The mixture A₁₀B₄ in a one-dimensional trap, with contact forces

Ten bosons A of mass 1 and four bosons B of mass 1 move in ℝ, each with p²/2m + ½mx² (ħ = ω = 1). A pair at distance r has V = 0 for AA, V = −0.3δ(r) for AB and V = 0.1δ(r) for BB. E is the ground-state energy.

Bounds, including those on the pairs' levels, are rounded outwards (lower ones down, upper ones up). The gap and percentages come from the printed numbers.

The total mass is 10 + 4 = 14. Post's identity makes H − 1/2 a sum of pair terms ½wp² + ½kr² + V, with k = mm′/14 and w = (m + m′)²/(14mm′). For gδ(r) the lowest level is η√(wk), where 2Γ(¾ − η/2)/Γ(¼ − η/2) = −γ and γ = g/(w³k)^¼.
pair | number | k | w | √(wk) | γ | η | level ≥
AA | 45 | 1/14 | 2/7 | 0.1429 | 0 | 0.5000 | 0.0714
AB | 40 | 1/14 | 2/7 | 0.1429 | −1.4849 | −1.0088 | −0.1442
BB | 6 | 1/14 | 2/7 | 0.1429 | 0.4950 | 0.7316 | 0.1045
So E ≥ 0.5 + 45 × 0.0714 − 40 × 0.1442 + 6 × 0.1045 = −1.4280.

The internal kinetic energy of A₁₀ and B₄ can be reshared, since any normalized mix of pᵢ − P/N, pⱼ − P′/N′ and two species' relative momentum is conjugate to r, with P and P′ their total momenta. A share s from N bosons of total mass M gives like pairs w = 4s/M, and n unlike pairs √w = Σ√(s(N − 1)²/Mn) + √((M + M′)²/14MM′n). A gives 0.251 (was 5/7) to AA and 0.749 (was 2/7) to AB; B gives 0.933 (was 5/7) to AB and 0.067 (was 2/7) to BB (20 ms to optimize).
pair | w, rounded down | √(wk) | γ | η | level ≥
AA | 0.251 × 2/5 ≥ 0.10040 | 0.08468 | 0 | 0.5000 | 0.0423
AB | [√(0.749 × 81/400) + √(0.933 × 9/160) + √(7/800)]² ≥ 0.50705 | 0.1903 | −0.9658 | −0.3026 | −0.0576
BB | 0.067 × 1 ≥ 0.067000 | 0.06918 | 1.469 | 0.9980 | 0.0690
Now E ≥ 0.5 + 45 × 0.0423 − 40 × 0.0576 + 6 × 0.0690 = 0.5135.

From above take exp(−½Σar²), with a = 0.081 for AA, 0.15 for AB and 0.063 for BB. A pair has ⟨r²⟩ = (1/2)R and ⟨δ⟩ = 1/√(πR), where R is its resistance in a network of conductances a. Modes within A have stiffness 10 × 0.081 + 4 × 0.15 = 1.41 and within B have stiffness 10 × 0.15 + 4 × 0.063 = 1.752. Energies are rounded up.
pair | R | (1/4)a(1/m + 1/m′) | (1/4)kR | ⟨V⟩ | all such pairs
AA | 2/1.41 ≈ 1.418 | 0.0405 | 0.0254 | 0 | 2.9655
AB | (9/10)/1.41 + (3/4)/1.752 + 1/6.000 ≈ 1.233 | 0.0750 | 0.0221 | −0.1524 | −2.2120
BB | 2/1.752 ≈ 1.1416 | 0.0315 | 0.0204 | 0.0529 | 0.6288
With the centre of mass, E ≤ 1.8823.

So 0.5135 ≤ E ≤ 1.8823. The gap 1.3688 is 21% of the trial state's Σ|⟨V⟩| = 6.41, and resharing closed 59% of Post's. Gaussians of the unrounded widths overshoot the reshared levels by totals of 0.0358 for AA, 1.2042 for AB and 0.1138 for BB, leaving 0.0150 for the trial state's extra kinetic energy and rounding. Attraction wins, as E is below the free 7. Without the trap this state has internal energy −0.767 or less, so some of the atoms bind by themselves.

Changing only AB gives:
V for AB | A's share to AB | Post | reshared | upper
0.3δ(r) | 0.33 | 10.060 | 10.073 | 11.463
−0.15δ(r) | 0.53 | 3.972 | 4.301 | 4.728
−0.6δ(r) | 0.945 | −20.704 | −10.007 | −5.278